Charge transfer with five strictly correlated electrons on 9 sites of a triangular lattice

A finite lattice model has five electrons, at most two per site. Along two unit vectors at 60°, the sites are A (3,0), B (0,1), C (1,1), D (2,1), E (3,1), F (0,2), G (1,2), H (2,2), J (0,3):

       A
  B C D E
   F G H
    J

The softened Coulomb pair energy 180/(r + 2) is rounded to w = 60, 48, 45, 39, 36 at squared distances r² = 1, 3, 4, 7, 9. A pair on one site has w = 90. For 0 ≤ x ≤ 1 the mean occupations are ρ = A x, B 0.2, C 1.1 − x, D 1.2 − x, E 0.3, F 0.5, G 1, H 0.6, J 0.1 + x. A plan is a mixture of configurations (lists of occupied sites) with these means, and V(x) is the least mean repulsion of any plan.

The pair energies are
   A  B  C  D  E  F  G  H  J
A 90 39 48 60 60 39 45 48 36
B    90 60 45 36 60 48 39 45
C       90 60 45 60 60 48 48
D          90 60 48 60 60 45
E             90 39 48 60 39
F                90 60 45 60
G                   90 60 60
H                      90 48
J                         90

Lower bounds. For a potential u on the sites, let c be the least of repulsion minus summed u over the 882 configurations. Averaging over a plan gives V(x) ≥ c + Σ u_i ρ_i(x), a line of slope u_A + u_J − u_C − u_D. Each u below is optimal at the stated x, and a configuration that attains c is in brackets.
1. At x = 0, u = (9, 0, 66, 78, 15, 21, 60, 36, 6) has c = 549 − 249 = 300 (ACDGH) and Σuρ = 263.4 − 129x, so V ≥ 563.4 − 129x.
2. At x = 1, u = (21, 0, 33, 54, 27, 33, 66, 42, 57) has c = 468 − 186 = 282 (ABGHJ) and Σuρ = 222.6 − 9x, so V ≥ 504.6 − 9x.
3. Lines 1 and 2 cross at x = 0.49, where u = (3, 0, 39, 51, 6, 30, 72, 30, 18) has c = 483 − 144 = 339 (ABDGJ) and Σuρ = 212.7 − 69x, so V ≥ 551.7 − 69x.
4. Lines 1 and 3 cross at x ≈ 0.20, where u = (9, 0, 45, 72, 12, 21, 54, 33, 6) has c = 504 − 168 = 336 (ABDGH) and Σuρ = 224.4 − 102x, so V ≥ 560.4 − 102x.
5. Lines 2 and 3 cross at x ≈ 0.79, where u = (12, 0, 33, 45, 18, 33, 69, 33, 21) has c = 468 − 135 = 333 (ABGHJ) and Σuρ = 203.1 − 45x, so V ≥ 536.1 − 45x.
6. Lines 1 and 4 cross at x ≈ 0.11, where u = (9, 0, 48, 75, 12, 21, 57, 33, 6) has c = 549 − 222 = 327 (ACDGH) and Σuρ = 234.3 − 108x, so V ≥ 561.3 − 108x.
7. Lines 3 and 4 cross at x ≈ 0.26, where u = (3, 0, 39, 51, 6, 21, 63, 27, 6) has c = 540 − 180 = 360 (ABDGG) and Σuρ = 196.2 − 81x, so V ≥ 556.2 − 81x.
8. Lines 3 and 5 cross at x = 0.65, where u = (3, 0, 33, 45, 9, 33, 72, 33, 21) has c = 468 − 129 = 339 (ABGHJ) and Σuρ = 203.4 − 54x, so V ≥ 542.4 − 54x.
9. Lines 2 and 5 cross at x ≈ 0.88, where u = (21, 0, 33, 54, 27, 33, 78, 42, 30) has c = 468 − 171 = 297 (ABGHJ) and Σuρ = 231.9 − 36x, so V ≥ 528.9 − 36x.
10. Lines 3 and 7 cross at x ≈ 0.38, where u = (3, 0, 39, 51, 6, 21, 66, 30, 9) has c = 540 − 186 = 354 (ABDGG) and Σuρ = 201.3 − 78x, so V ≥ 555.3 − 78x.
11. Lines 3 and 8 cross at x = 0.62, where u = (3, 0, 39, 51, 9, 33, 75, 33, 21) has c = 513 − 183 = 330 (ACFGH) and Σuρ = 220.2 − 66x, so V ≥ 550.2 − 66x.

Upper bounds. At both ends, and wherever the highest line changes, a plan attains it:
x = 0: 0.3 CDEFG + 0.2 BCDGH + 0.2 CDFGH + 0.1 CCDGH + 0.1 CDDGH + 0.1 CDDGJ costs 0.3·540 + 0.2·540 + 0.2·561 + 0.1·606 + 0.1·618 + 0.1·588 = 563.4.
Lines 1 and 6, x = 2.1/21 = 0.1: 0.3 CDFGH + 0.2 BCDGH + 0.2 CDEFG + 0.1 ACDGH + 0.1 CDDGJ + 0.1 CDEGJ costs 0.3·561 + 0.2·540 + 0.2·540 + 0.1·549 + 0.1·588 + 0.1·525 = 550.5.
Lines 6 and 4, x = 0.9/6 = 0.15: 0.35 CDFGH + 0.15 BCDGH + 0.15 CDEFG + 0.15 CDEGJ + 0.1 ACDGJ + 0.05 ACDGH + 0.05 BDDGH costs 0.35·561 + 0.15·540 + 0.15·540 + 0.15·525 + 0.1·522 + 0.05·549 + 0.05·567 = 545.1.
Lines 4 and 7, x = 4.2/21 = 0.2: 0.4 CDFGH + 0.2 CDEGJ + 0.1 ABDGH + 0.1 ACDGJ + 0.1 BCDGH + 0.1 CDEFG costs 0.4·561 + 0.2·525 + 0.1·504 + 0.1·522 + 0.1·540 + 0.1·540 = 540.
Lines 7 and 10, x = 0.9/3 = 0.3: 0.4 CDFGH + 0.2 CDEGJ + 0.1 ABDGH + 0.1 ACDGJ + 0.1 ACFGH + 0.1 BDEGJ costs 0.4·561 + 0.2·525 + 0.1·504 + 0.1·522 + 0.1·513 + 0.1·486 = 531.9.
Lines 10 and 3, x = 3.6/9 = 0.4: 0.2 ACFGH + 0.2 CDEGJ + 0.2 CDFGH + 0.1 ACDGJ + 0.1 ADFGH + 0.1 BDEGJ + 0.1 BDGHJ costs 0.2·513 + 0.2·525 + 0.2·561 + 0.1·522 + 0.1·525 + 0.1·486 + 0.1·510 = 524.1.
Lines 3 and 11, x = 1.5/3 = 0.5: 0.3 ACFGH + 0.3 CDEGJ + 0.2 BDGHJ + 0.1 ADFGH + 0.1 ADFGJ costs 0.3·513 + 0.3·525 + 0.2·510 + 0.1·525 + 0.1·513 = 517.2.
Lines 11 and 8, x = 7.8/12 = 0.65: 0.3 ACGHJ + 0.15 ACFGH + 0.15 BDEGJ + 0.15 DEFGJ + 0.1 ADFGH + 0.1 ADFGJ + 0.05 BDGHJ costs 0.3·501 + 0.15·513 + 0.15·486 + 0.15·519 + 0.1·525 + 0.1·513 + 0.05·510 = 507.3.
Lines 8 and 5, x = 6.3/9 = 0.7: 0.3 ACGHJ + 0.2 BDEGJ + 0.1 ACFGH + 0.1 ADFGH + 0.1 ADFGJ + 0.1 AFGHJ + 0.1 DEFGJ costs 0.3·501 + 0.2·486 + 0.1·513 + 0.1·525 + 0.1·513 + 0.1·501 + 0.1·519 = 504.6.
Lines 5 and 9, x = 7.2/9 = 0.8: 0.3 ACGHJ + 0.2 AFGHJ + 0.2 BDEGJ + 0.1 ADFGH + 0.1 ADFGJ + 0.1 AEFGJ costs 0.3·501 + 0.2·501 + 0.2·486 + 0.1·525 + 0.1·513 + 0.1·486 = 500.1.
Lines 9 and 2, x = 24.3/27 = 0.9: 0.2 ACGHJ + 0.2 AEFGJ + 0.2 AFGHJ + 0.1 ABGHJ + 0.1 ADFGJ + 0.1 ADGHJ + 0.1 BDEGJ costs 0.2·501 + 0.2·486 + 0.2·501 + 0.1·468 + 0.1·513 + 0.1·522 + 0.1·486 = 496.5.
x = 1: 0.3 AEFGJ + 0.2 ABGHJ + 0.2 AFGHJ + 0.1 ACGHJ + 0.1 ADGHJ + 0.1 ADGJJ costs 0.3·486 + 0.2·468 + 0.2·501 + 0.1·501 + 0.1·522 + 0.1·537 = 495.6.
Mixing neighbouring plans attains it in between, so V is exact throughout. Its greatest sag below its end-to-end chord is 12.3, and relative to that the largest gap was 144% with 2 lines, 26% with 3 or 4, 11% with 5 or 6, 5.5% with 7 or 8 and 2.9% with 9 or 10.

At a kink two potentials are optimal, so their difference stops a combination of counts n from fluctuating:
x | slope | in every optimal plan
0.1 | −129 → −108 | n(ABFJ) − 5n(C) = −4
0.15 | −108 → −102 | n(CDG) = 3
0.2 | −102 → −81 | 5n(G) + 2n(BFJ) − 5n(D) = 2, and also n(D) = 1
0.3 | −81 → −78 | n(GHJ) = 2
0.4 | −78 → −69 | 3n(FJ) + 2n(G) = 5
0.5 | −69 → −66 | n(ABCD) = 2
0.65 | −66 → −54 | 2n(CD) + n(G) = 3
0.7 | −54 → −45 | 3n(AE) − n(G) = 2
0.8 | −45 → −36 | n(BCF) = 1
0.9 | −36 → −9 | 9n(J) − 4n(G) = 5
For any bias b between −36 and −9, V(x) − bx is least at x = 0.9.